Free energy of the Ising model with couplings of both signs on the king's-move lattice with two types of bond

The infinite king's-move lattice has a site at each integer (x,y). Sites that differ by (1,0), (1,−1) or (1,1) share a bond of type 1, and those that differ by (0,1) share a bond of type 2. Each site has a spin + or −, and δᵢⱼ is 1 for equal spins and 0 otherwise. The Boltzmann weight has a factor (6/5)^δᵢⱼ for each bond of type 1 and (2/5)^δᵢⱼ for each bond of type 2. Up to a shift of the energy's zero, that is H = −ΣJσᵢσⱼ with βJ₁ = 0.091 and βJ₂ = −0.458. Z sums these weights on a box of N sites with free boundaries. Bound p = lim (ln Z)/N, which is −βf per site.

Bounds are rounded outwards (lower ones down, upper ones up). Gaps and percentages come from the printed numbers.

Label sublattices by x + y mod 2, and give the states +, − independent probabilities (3/4, 1/4) on sublattice 0; (1/4, 3/4) on sublattice 1. By Gibbs–Bogoliubov, p is at least any state's entropy plus its mean log weight, here 0.5623 + (13/8) ln(6/5) + (3/8) ln(2/5), so p ≥ 0.5149.

Order the sites by y, then x, and write the weight as a product of one factor W per site, which depends on that site and on a few earlier ones, its shield. Summing over the last site turns its W into a number R(shield), and so on backwards, so each site multiplies Z by between min R and max R. Moving a positive factor from some sites in one W to their translates in another leaves p unchanged, and can make R more even. Site 0 is the origin, and its shield is the first k of 1, 2, … = (−1,0), (1,−1), (0,−1), (−1,−1), (2,−1), (−2,0), (3,−1), (−3,0), (4,−1), (−4,0), (5,−1), (−5,0), (6,−1). Shield states are listed up to reversing all spins.

With nothing moved, only the sites that interact with site 0 matter.
W = (6/5)^(δ₀₁ + δ₀₂ + δ₀₄) · (2/5)^δ₀₃, so R(++++) = 432/625 + 1 = 1057/625, R(+++−) = R(+−++) = R(+−−−) = 72/125 + 6/5 = 222/125, R(++−+) = 216/125 + 2/5 = 266/125, R(++−−) = R(+−+−) = R(+−−+) = 36/25 + 12/25 = 48/25.
Hence 1057/625 ≤ e^p ≤ 266/125, and 0.525 ≤ p ≤ 0.756.

At k = 4, move factors from 1,3 to 0,2; 2,3 to 0,1 and 3,4 to 0,1.
W = (6/5)^(δ₀₁ + δ₀₂ + δ₀₄) · (2/5)^δ₀₃ · (65/66)^(δ₀₂ − δ₁₃) · (27/29)^(δ₀₁ − δ₂₃) · (25/27)^(δ₀₁ − δ₃₄), so R(++++) = 0.691 + 1.178 = 1.869, R(+++−) = 1.842, R(++−+) = 1.867, R(++−−) = 1.3204 + 0.5184 ≈ 1.839, R(+−++) = 1.841, R(+−+−) = 1.860, R(+−−+) = 1.841, R(+−−−) = 1.858.
Hence, rounding outwards, 1.838 ≤ e^p ≤ 1.870, and 0.608 ≤ p ≤ 0.626.

At k = 6, move factors from 1,3 to 0,2; 2,3 to 0,1; 2,4 to 0,6 and 3,4 to 0,1.
W = (6/5)^(δ₀₁ + δ₀₂ + δ₀₄) · (2/5)^δ₀₃ · (62/63)^(δ₀₂ − δ₁₃) · (41/44)^(δ₀₁ − δ₂₃) · (92/91)^(δ₀₆ − δ₂₄) · (37/40)^(δ₀₁ − δ₃₄). The 32 sums run from R(+−−++−) = 1.3320 + 0.5125 = 1.8445 to R(+++++−) = 0.6837 + 1.1789 = 1.8626.
Hence, rounding outwards, 1.8445 ≤ e^p ≤ 1.8626, and 0.6122 ≤ p ≤ 0.6220.

Next, arbitrary moved factors are optimized for each side separately, the lower one by a local search. The upper bound is then the Markov entropy decomposition, which replaces the entropy per site by that of a site given its shield. Gaps are relative to Δ = p − 0.5085, the gain over uniformly random states, which is 0.107 at the midpoint of the best bounds.
k | shield states | p ≥ | p ≤ | gap/Δ | time
4 | 8 | 0.610 | 0.622 | 11% | 0.07 s
5 | 16 | 0.610 | 0.622 | 11% | 0.07 s
6 | 32 | 0.6153 | 0.6164 | 1.0% | 0.07 s
7 | 64 | 0.61554 | 0.61621 | 0.63% | 0.08 s
9 | 256 | 0.61581 | 0.61594 | 0.12% | 0.1 s
11 | 1,024 | 0.615867 | 0.615884 | 0.016% | 0.5 s
13 | 4,096 | 0.6158741 | 0.6158772 | 0.0029% | 7 s

Adding (−2,0) at k = 6 divides the gap by 11, while adding (2,−1) at k = 5 doesn't change it to the digits shown. The Bethe approximation, 0.6224, lies 6.1% of Δ above the best upper bound. At k = 9, the upper bound is 0.756 with nothing moved, no better with one-site factors, 0.61601 with pairs, no better with triples and 0.61594 with four-site factors, as with all factors.

The local distribution that attains the k = 13 upper bound has, uncertified, ⟨δᵢⱼ⟩ = 0.522 on type 1 and ⟨δᵢⱼ⟩ = 0.285 on type 2, against 0.542 and 0.375 in the product state. With the weight (2/5)^(δᵢⱼ) changed to w^(δᵢⱼ), the bounds on p are these.
w | product state ≥ | k = 9 ≥ | k = 9 ≤
1/6 | 0.385 | 0.4387 | 0.4404
1/4 | 0.414 | 0.50416 | 0.50466
1/3 | 0.461 | 0.56734 | 0.56755
2/5 | 0.514 | 0.61581 | 0.61594
1/2 | 0.620 | 0.685073 | 0.685149
3/5 | 0.711 | 0.750428 | 0.750501
3/4 | 0.822 | 0.84188 | 0.84200